Is CdCl₂ linear or bent?

Let ρ be the departure of the Cl–Cd–Cl angle of CdCl₂ from 180°, in radians, and model the bend as motion in a whole plane with radius ρ. In cm⁻¹,

H = −0.297∇² + V, V = 6406ρ² − 785ρ⁴ + 227ρ⁶.

V was fitted to MP2/def2-TZVPP energies along a relaxed scan to ρ = 0.8 (rms error 1 cm⁻¹), and K = 0.297 comes from the mass-weighted length of that path's inner part; the rounded numbers define H. Its levels E(n, ℓ) have n radial nodes and angular momentum ℓ. Bound γ = 1 − 4[E(0,1) − E(0,0)]/[E(1,0) − E(0,0)], which is −1 for a harmonic linear molecule and +1 for a rigidly bent one. All claims are about this model, not about experiment.

Bounds, including derived ones, are rounded outwards (lower ones down, upper ones up). Slacks come from the printed numbers.

V is lowest at 180°, with harmonic quantum 2√(0.297·6406) = 87.24. Put t = ρ². The uncertainty relation in sector ℓ is ⟨−∇²⟩⟨t⟩ ≥ (ℓ + 1)², so a line under V(t) gives a bound. V exceeds its tangent at t = b by (−785 + 454b + 227t)(t − b)², which is nonnegative only for b ≥ 1.72. For ℓ = 0, b = 1.7291 gives −0.03 + 2√(0.297·5727.3578), so E(0,0) ≥ 82.4. For ℓ = 1, b = 1.7291 gives −0.03 + 4√(0.297·5727.3578), so E(0,1) ≥ 164.9. For ℓ = 2, b = 1.7291 gives −0.03 + 6√(0.297·5727.3578), so E(0,2) ≥ 247.

From above, the radial function ρ^p exp(−kt) has ⟨tʲ⟩ = (p + 1)…(p + j)/(2k)ʲ and kinetic energy 2Kk(1 + ℓ²/p), or 2Kk at ℓ = 0. For ℓ = 0, p = 0 and k = 73.3 give kinetic energy 43.54020 and ⟨V⟩ = 43.69714 − 0.07305 + 0.00043, so E(0,0) ≤ 87.1648. For ℓ = 1, p = 1 and k = 73.2 give kinetic energy 86.96160 and ⟨V⟩ = 87.51366 − 0.21975 + 0.00174, so E(0,1) ≤ 174.2573. For ℓ = 2, p = 2 and k = 73.2 give kinetic energy 130.44240 and ⟨V⟩ = 131.27049 − 0.43951 + 0.00434, so E(0,2) ≤ 261.2778.

Barta's bound, the least local energy Hψ/ψ of a nodeless radial function, can follow the shape of V. The function exp(−67.51t)(1 + 1.33t)^(−4.4) has local energy

(87.1541 + 225.541t + 746t² − 107.11t³ − 784.766t⁴ + 401.54t⁵)/(1 + 1.33t)²,

which dips to 87.1376 at t = 0.0053 and 87.1687 at t = 1.4. The table gives its minimum, checked by Sturm's theorem, and each bound's slack, which is its distance to the opposite bound in the last row of the final table, relative to the zero-point energy 87.16.

ℓ | Barta's function | bound | slack | slack of the tangent | slack from above
0 | exp(−67.51t)(1 + 1.33t)^(−4.4) | 87.137 | 0.032% | 5.5% | 0.00012%
1 | ρ exp(−62.938t)(1 + 0.473t)^(−22) | 174.2503 | 0.0079% | 11% | 0.00017%
2 | ρ² exp(−63.695t)(1 + 0.504t)^(−19) | 261.13 | 0.17% | 16% | 0.00020%

E(1,0) has a node, so Barta's bound does not reach it. Write V = −104.328 + 5786.44ρ² + (32.2 + 227ρ²)(ρ² − 1.8)², and replace the square of R = ρ² − 1.8 by RPR ≤ R², where P projects on N states of the oscillator in front (and likewise for ρR, with ρ times those states), as Bazley and Fox do. That lowers every level and leaves a finite matrix. With Ritz values from above, in N + 2 states:

N | E(0,0) | E(0,1) | E(0,2) | E(1,0) | γ | time
1 | [86.91, 87.17] | [173.71, 174.26] | [260.40, 261.28] | [149, 262] | [−4.7, −0.9] | 10 ms
2 | [87.16452, 87.16470] | [174.25663, 174.25716] | [261.2765, 261.2777] | [260.1, 261.3] | [−1.015, −1.000] | 10 ms
3 | [87.164699, 87.164700] | [174.25715, 174.25716] | [261.27762, 261.27764] | [261.2042, 261.2058] | [−1.00168, −1.00165] | 10 ms
4 | [87.164699, 87.164700] | [174.25715, 174.25716] | [261.27763, 261.27764] | [261.20573, 261.20574] | [−1.00166, −1.00165] | 10 ms

So in this model CdCl₂ is close to the linear limit. E(1,0) − E(0,2), which is zero for an oscillator, lies in [−0.071910, −0.071890].

Gaps and ratios use the printed bounds unless stated. Intermediate decimals and uncertified values are each rounded from full precision. The verdict uses the row N = 4.